Bounds on the charge gap of a C₁₂H₁₀ hydrocarbon with two squares in the extended Hubbard model

The molecule is C₁₂H₁₀, with the SMILES C=CC(C=C)=CC1=C2C=CC2=C1. Its 12 carbons, numbered in that order, have one π orbital each, and the 13 bonds are 1–2–3–4–5, 6–7–…–12, 3–6, 7–12 and 8–11. The Hamiltonian is H = −t Σ hᵢⱼ + U Σ nᵢ↑nᵢ↓ + V Σ (nᵢ − 1)(nⱼ − 1), where hᵢⱼ = Σσ (c†ᵢσ cⱼσ + h.c.) hops along a bond. Here t = 1, U = 4 and V = 1 on the bonds, so energies are in units of t.

E(N) is the lowest energy of this finite lattice model with N π electrons and any spin. We bound Δ = E(13) + E(11) − 2E(12), the model's ionization energy less its electron affinity.

Bounds are rounded outwards (lower ones down, upper ones up). Differences and percentages come from the printed numbers.

The Hückel levels are ±2.4984, ±1.9593, ±1.2110, ±1, ±0.6139 and ±0.2748, so 12 free electrons close a shell below a gap of 0.5496. Atom by atom, the frontier orbitals are (0.34, 0.09, −0.32, 0.09, 0.34, −0.28, 0.24, 0.46, 0.16, −0.42, −0.28, −0.12) at −0.2748 and (0.34, −0.09, −0.32, −0.09, 0.34, 0.28, 0.24, −0.46, 0.16, 0.42, −0.28, 0.12) at 0.2748. The interaction alone is least for occupations such as 111111111110, 111111111111 and 211111111111, with 11, 12 and 13 electrons. The graph is bipartite, so particle–hole symmetry gives E(13) = E(11) + 4.

energy | N = 11 | N = 12 | N = 13 | second difference
free electrons | −14.8400 | −15.1148 | −14.8400 | 0.5496
least interaction energy | 0 | 0 | 4 | 4
best determinant found (upper bounds) | −8.017 | −7.025 | −4.017 | 2.016
Lanczos vector (upper bounds) | −9.309 | −8.193 | −5.309 | 1.768

The Lanczos vectors have spins 1/2, 0 and 1/2. To prove Δ > 0, lower bounds on E(11) and E(13) must add up to more than 2×(−8.193) = −16.386. For each N we minimize ⟨H⟩ over moments for which ⟨A†B⟩ is a positive semidefinite matrix and ⟨A†(Σnᵢ − N)⟩ = 0, averaging over the symmetry (1↔5, 2↔4), and verify the dual solution in interval arithmetic. For N = 11 and 13 every multiplet has a member with total Sᶻ = ½, so that is fixed too. Rung 0 draws A and B from 1, cᵢσ, nᵢ, nᵢ↑nᵢ↓, cᵢ↑cᵢ↓ and the spins Sᵢ, and each later rung adds a family, all together with adjoints, spin-rotated images and i ↔ j.

rung | added | most moments | seconds | E(11) ≥ | E(12) ≥ | E(13) ≥ | Δ ≥ | Δ ≤
0 | – | 648 | 1.5 | −15.756 | −15.115 | −11.756 | −11.126 | 15.612
1 | nᵢ↓cᵢ↑ on the 12 atoms | 932 | 2.1 | −12.623 | −11.106 | −8.623 | −4.860 | 7.594
2 | c†ᵢσ cⱼσ′ and cᵢσ cⱼσ′ on the 13 bonds | 2694 | 33 | −10.848 | −9.473 | −6.848 | −1.310 | 4.328
3 | Sᶻᵢcⱼ↑ + S⁻ᵢcⱼ↓ on the 13 bonds | 3766 | 56 | −10.398 | −8.948 | −6.398 | −0.410 | 3.278

No rung decides the sign of Δ, which the trial states put at 1.768. The last brackets on the three energies are 1.089, 0.755 and 1.089 wide, which makes that on Δ 3.688 wide, or 209% of the trial states' |Δ|.

Rung 2 gives these bounds when it is told less about the sector.

rung 2 with | E(11) ≥ | E(12) ≥ | E(13) ≥ | Δ ≥ | Δ ≤
no condition on Sᶻ | −10.952 | −9.473 | −6.952 | −1.518 | 4.328
only ⟨Σnᵢ⟩ = N | −10.952 | −9.473 | −6.952 | −1.518 | 4.328

These are some of the last rung's uncertified moments, with the symmetry-averaged trial states' in brackets.

moment | N = 11 | N = 12 | N = 13
⟨n₁⟩ | 0.930 (0.912) | 1.000 (1.000) | 1.070 (1.088)
⟨n₂⟩ | 0.943 (0.962) | 1.000 (1.000) | 1.057 (1.038)
⟨n₃⟩ | 0.903 (0.846) | 1.000 (1.000) | 1.097 (1.154)
⟨n₆⟩ | 0.901 (0.887) | 1.000 (1.000) | 1.099 (1.113)
⟨n₇⟩ | 0.919 (0.876) | 1.000 (1.000) | 1.081 (1.124)
⟨n₈⟩ | 0.894 (0.902) | 1.000 (1.000) | 1.106 (1.098)
⟨n₉⟩ | 0.914 (0.969) | 1.000 (1.000) | 1.086 (1.031)
Σ⟨nᵢ↑nᵢ↓⟩ | 1.134 (1.279) | 1.508 (1.484) | 2.134 (2.279)

For other values of V rung 2 gives:

V | E(11) | E(12) | E(13) | Δ ≥ | trial Δ | Δ ≤
0 | [−9.463, −8.164] | [−8.132, −7.024] | [−5.463, −4.164] | −0.878 | 1.720 | 3.936
0.5 | [−10.080, −8.674] | [−8.729, −7.559] | [−6.080, −4.674] | −1.042 | 1.770 | 4.110
2 | [−13.626, −12.073] | [−12.251, −10.703] | [−9.626, −8.073] | −1.846 | 1.260 | 4.356
4 | [−31.458, −30.634] | [−31.113, −30.760] | [−27.458, −26.634] | 2.604 | 4.252 | 4.958